One electron on the bare nuclei of C₃H₅OP (SMILES O=C/C=C\P)

The 10 nuclei of C₃H₅OP are fixed by this idealized Z-matrix, in bohr and degrees:
O1
C2 O1 2.3
C3 C2 2.8 O1 121
C4 C3 2.55 C2 127 O1 180
P5 C4 3.5 C3 125 C2 0
H6 C2 2.1 O1 122 C3 180
H7 C3 2.05 C2 114 O1 0
H8 C4 2.05 C3 117 C2 180
H9 P5 2.7 C4 99 C3 −65
H10 P5 2.7 C4 99 C3 −165
One nonrelativistic electron in ℝ³ has H = −½Δ − Σ Zᵢ/rᵢ in atomic units. We enclose the deepest levels of this ion, C₃H₅OP⁴⁵⁺.

Bounds are rounded outwards (lower ones down, upper ones up). Percentages come from the printed numbers.

Near a nucleus Z, the other 9 attract by Φ + U₁ + U₂ + …, where the multipole Uₗ has the angular mean square (Mₗrˡ)²/(2l+1), so M₁ is the field. Its 1s level should be near e = −Z²/2 − Φ. Distances are shown rounded, but all sums use them unrounded.
O1: Φ = 6/2.3 + 6/4.45 + 6/6.82 + 15/8.57 + 1/3.85 + 1/4.82 + 1/8.38 + 1/8.42 + 1/10.9 ≈ 7.384, so e ≈ −39.384. The fields, 1.1 from C2, 0.30 from C3, 0.20 from P5, 0.13 from C4 and 5 more, combine to M₁ = 1.84; M₂ = 0.588 and M₃ = 0.224.
P5: Φ = 8/8.57 + 6/6.27 + 6/5.38 + 6/3.5 + 1/5.47 + 1/7.25 + 1/4.82 + 2×1/2.7 ≈ 5.987, so e ≈ −118.487. The fields, 0.49 from C4, 0.21 from C3, 0.15 from C2, 0.14 from H9 and 5 more, combine to M₁ = 0.921; M₂ = 0.155 and M₃ = 0.059.

Cutting space into disjoint balls and their exterior, with Neumann conditions, lowers every level. For a nucleus alone in a ball of radius d, the slopes of hydrogen's regular s and p solutions at Zd give floors, in units of Z²: P (d = 1) has its first two levels above −0.501×225 and −0.126×225; O (d = 1.1) has its first two levels above −0.501×64 and −0.151×64; C (d = 0.7) has no level under −0.522×36; H (d = 0.6) has no level under −2.557. In P5's ball the others attract by at most Σ Z/(distance − 1) ≈ 8/7.57 + 6/5.27 + 6/4.38 + 6/2.5 + 1/4.47 + 1/6.25 + 1/3.82 + 2×1/1.7, which rounds up to 7.8. The exterior's potential is harmonic, so it is lowest on some ball's surface. For each ball, here are that attraction, the floors under its first two levels, and the floor under the potential on its surface.
ball | others | first | second | surface
O1 | 10.9 | −43.0 | −20.6 | −18.2
C2 | 13.6 | −32.4 | – | −22.2
C3, C4 | 13.2 | −32.0 | – | −21.8
P5 | 7.8 | −120.6 | −36.2 | −22.8
H6 (the worst H) | 13.2 | −15.8 | – | −14.9
So at most 2 levels lie under ρ = −36.2, set by P5's second level, and the ground energy is at least −120.6, against −1058 for the united atom. The balls tried give no ρ a full hartree above the 1s levels of C, so those aren't enclosed.

With that count, Temple's lower bound lies about σ²/(−36.2 − e) under the energy of a trial function with variance σ². A plain 1s has σ² ≈ M₁²/Z² + 9M₂²/2Z⁴ + 45M₃²/Z⁶. The factor 1 + Σ Uₗ(1/(lZ²) + r/((l+1)Z)), over l ≤ L, cancels those multipoles and gains about 9M₁²/4Z⁴ + 15M₂²/2Z⁶ + 525M₃²/8Z⁸.
O1: σ² ≈ 1.84²/64 + 0.588²/910 + 0.224²/5825 ≈ 0.053, and with every remainder bounded it is at most 0.054, costing 0.054/3.18 = 0.017. Polarizing gains 0.0019 + 9.9×10⁻⁶ + 2.0×10⁻⁷, and leaves σ² ≤ 0.00055, 4.2×10⁻⁵, 2.9×10⁻⁵ for L = 1, 2, 3.
P5: σ² ≈ 0.921²/225 + 0.155²/11250 + 0.059²/253125 ≈ 0.0038, and with every remainder bounded it is at most 0.0038, costing 0.0038/82.3 = 4.6×10⁻⁵. Polarizing gains 3.8×10⁻⁵ + 1.6×10⁻⁸ + 8.9×10⁻¹¹, and leaves σ² ≤ 2.4×10⁻⁶, 2.5×10⁻⁸, 1.1×10⁻⁸ for L = 1, 2, 3.

Lehmann's method treats the 2 functions together: if (H−λ)(H−ρ) is negative on the span of m of them, m levels lie between λ and ρ. Terms between sites are bounded by Cauchy–Schwarz. This and Ritz's upper bounds take 0.2 s of interval arithmetic. The table has each level's enclosure without polarization, its widths before rounding as L grows, and the best enclosure.
level | near | L=0 | widths at L=1, 2, 3 | best | width/Φ
1 | P5 | [−118.487201, −118.487154] | 3×10⁻⁸, 3×10⁻¹⁰, 1×10⁻¹⁰ | [−118.487192176, −118.487192174] | 3×10⁻⁸%
2 | O1 | [−39.402, −39.384] | 0.0002, 1×10⁻⁵, 8×10⁻⁶ | [−39.386336, −39.386327] | 0.0001%

To more digits O1's e is in [−39.3844457, −39.3844456], so level 2 lies between 0.00188 and 0.00190 below it. The balls' −120.6 was 1.8% too low.